Ground-state phase diagram of the Ising model on the star lattice

The infinite star lattice has sites (0,−5), (−5,0), (5,0), (3,1), (1,3), (0,5), repeated with periods (4,4) and (−4,8), with metric R² = x² + xy + y². Each site has a spin σ = ±1, and H = Σ J σᵢσⱼ, counting each pair once, with couplings labelled by symmetry class.

class | R² | example | pairs per site
1 | 3 | (5,0) to (3,1) | 1
2 | 4 | (3,1) to (1,3) | 1/2
3 | 13 | (5,0) to (1,3) | 2
5 | 27 | (7,0) to (1,3) | 1

Bound the ground-state energy per site, E₀, for all real J₁, J₂, J₃ and J₅.

With spatial averages C = ⟨σᵢσⱼ⟩, the energy per site is E = J₁C₁ + (1/2)J₂C₂ + 2J₃C₃ + J₅C₅. An inequality that holds in every state of a small cluster can be averaged over all the cluster's symmetry images. That makes it a linear constraint on these moments in any configuration, periodic or not. Below, a, b, c, … are the values on a cluster's sites, in order, and brackets give the classes of their pairs.

On the triangle a (5,0), b (3,1), c (1,3) [ab in class 1; bc in 2; ac in 3], ⟨(a−b+c)²⟩ = 3 − 2C₁ − 2C₂ + 2C₃ ≥ 1, as the sum is odd, so L₁ = 1 − C₁ − C₂ + C₃ ≥ 0.
On the sites of L₁, (b+c−a)² ≥ 1 gives L₂ = 1 − C₁ + C₂ − C₃ ≥ 0.
On the triangle a (7,0), b (3,1), c (1,3) [bc in 2; ab in 3; ac in 5], (a+b−c)² ≥ 1 gives L₃ = 1 − C₂ + C₃ − C₅ ≥ 0.
On (4,−1), (7,0), (1,3) [ab, ac in 3; bc in 5], (b+c−a)² ≥ 1 gives L₄ = 1 − 2C₃ + C₅ ≥ 0.
On (4,−3), (7,0), (1,3) [all pairs in class 5], (a+b+c)² ≥ 1 gives L₅ = 1 + 3C₅ ≥ 0.
On the sites of L₄, (a+b+c)² ≥ 1 gives L₆ = 1 + 2C₃ + C₅ ≥ 0.
On the sites of L₃, (b+c−a)² ≥ 1 gives L₇ = 1 + C₂ − C₃ − C₅ ≥ 0.
On (4,−1), (5,0), (1,3) [ab in 1; ac, bc in 3], (a+b−c)² ≥ 1 gives L₈ = 1 + C₁ − 2C₃ ≥ 0.
On the sites of L₈, (a+b+c)² ≥ 1 gives L₉ = 1 + C₁ + 2C₃ ≥ 0.
On (4,−1), (5,0), (3,1) [all pairs in class 1], (a+b+c)² ≥ 1 gives L₁₀ = 1 + 3C₁ ≥ 0.
On a (4,−3), b (5,0), c (7,0), d (3,1), e (1,3) [bd in 1; bc, de in 2; ab, ad, be, cd in 3; ac, ae, ce in 5], ⟨(a−b+c−d+e)²⟩ = 5 + 2C₁ − 4C₂ − 8C₃ + 6C₅ ≥ 1, so L₁₁ = 2 + C₁ − 2C₂ − 4C₃ + 3C₅ ≥ 0.
On the sites of L₁₁, ⟨(a+b+c+d+e)²⟩ = 5 + 2C₁ + 4C₂ + 8C₃ + 6C₅ ≥ 1, so L₁₂ = 2 + C₁ + 2C₂ + 4C₃ + 3C₅ ≥ 0.
On a (4,−1), b (5,0), c (7,0), d (3,1), e (1,3) [ab, ad, bd in 1; bc, de in 2; ac, ae, be, cd in 3; ce in 5], ⟨(a+b−c+d−e)²⟩ = 5 + 6C₁ − 4C₂ − 8C₃ + 2C₅ ≥ 1, so L₁₃ = 2 + 3C₁ − 2C₂ − 4C₃ + C₅ ≥ 0.
On the sites of L₁₃, ⟨(a+b+c+d+e)²⟩ = 5 + 6C₁ + 4C₂ + 8C₃ + 2C₅ ≥ 1, so L₁₄ = 2 + 3C₁ + 2C₂ + 4C₃ + C₅ ≥ 0.

These enclose a polytope with 10 vertices. As E is linear, its least value at a vertex bounds E₀ from below.

vertex | k with Lₖ = 0 | C₁ | C₂ | C₃ | C₅ | E
I | 1, 2, 3, 4, 7, 8, 11, 13 | 1 | 1 | 1 | 1 | (2J₁ + J₂ + 4J₃ + 2J₅)/2
II | 1, 2, 3, 6, 7, 9, 12, 14 | 1 | −1 | −1 | 1 | (2J₁ − J₂ − 4J₃ + 2J₅)/2
III | 1, 3, 5, 6, 9, 10, 11, 13 | −1/3 | 1 | −1/3 | −1/3 | (3J₂ − 2J₁ − 4J₃ − 2J₅)/6
IV | 5, 6, 9, 10, 12, 14 | −1/3 | 1/3 | −1/3 | −1/3 | (J₂ − 2J₁ − 4J₃ − 2J₅)/6
V | 4, 5, 8, 10, 11, 13 | −1/3 | −1/3 | 1/3 | −1/3 | (4J₃ − 2J₁ − J₂ − 2J₅)/6
VI | 2, 4, 5, 7, 8, 10, 12, 14 | −1/3 | −1 | 1/3 | −1/3 | (4J₃ − 2J₁ − 3J₂ − 2J₅)/6
VII | 1, 2, 4, 5, 11 | 1 | 1/3 | 1/3 | −1/3 | (6J₁ + J₂ + 4J₃ − 2J₅)/6
VIII | 1, 2, 5, 6, 12 | 1 | −1/3 | −1/3 | −1/3 | (6J₁ − J₂ − 4J₃ − 2J₅)/6
IX | 3, 7, 8, 10, 13 | −1/3 | 1/3 | 1/3 | 1 | (J₂ + 4J₃ + 6J₅ − 2J₁)/6
X | 3, 7, 9, 10, 14 | −1/3 | −1/3 | −1/3 | 1 | (6J₅ − 2J₁ − J₂ − 4J₃)/6

Periodic structures realize these:
I: σ = +1 everywhere.
II: σ = −1 only where x − y ≡ 2 mod 3 (6-site cell).
III: σ = −1 only where x + y ≡ 0 mod 2 (6-site cell).
IV: σ = −1 only where 4x − y ≡ 4, 8, 11 mod 12 (6-site cell).
V: σ = +1 only where x + y ≡ 3 mod 4 (6-site cell).
VI: σ = −1 only where x + 2y ≡ 4, 5 mod 6 (6-site cell).
VII: σ = −1 only where x − y ≡ 1, 3, 6 mod 8 (12-site cell).
VIII: σ = −1 only where x + y ≡ 0, 1, 7 mod 8 (12-site cell).
IX: σ = −1 only where x − y ≡ 1, 2, 3 mod 8 (12-site cell).
X: σ = −1 only where x + y ≡ 0, 3, 5 mod 8 (12-site cell).

As all 10 are realized, the bound is always exact. A realized vertex is a ground state wherever no adjacent vertex (in brackets) is lower, for example:
VIII: 4J₅ ≥ J₂ + 4J₃ (II), J₂ ≥ 2J₁ (III), J₂ ≥ 4J₁ (IV), 4J₃ ≥ 4J₁ + J₂ (VI), J₂ + 4J₃ ≥ 0 (VII).
IX: 4J₁ + J₂ + 4J₃ ≥ 0 (I), J₂ ≥ 4J₃ + 4J₅ (III), J₂ + 4J₅ ≤ 0 (V), J₂ + 2J₅ ≤ 0 (VI), J₂ + 4J₃ ≤ 0 (X).
X: 4J₁ ≥ J₂ + 4J₃ (II), J₂ ≥ 2J₅ (III), J₂ ≥ 4J₅ (IV), 4J₃ ≥ J₂ + 4J₅ (VI), J₂ + 4J₃ ≥ 0 (IX).

The last table starts from the box in which each moment has its own range, and admits the Lₖ by cluster size. It counts the region's vertices and those that a structure realizes. The searches whose results were kept took 0.3 s.

inequalities | vertices | realized | relative volume
none | 16 | 2 | 13.5
up to 3 sites | 14 | 8 | 1.28
up to 5 sites | 10 | 10 | 1.00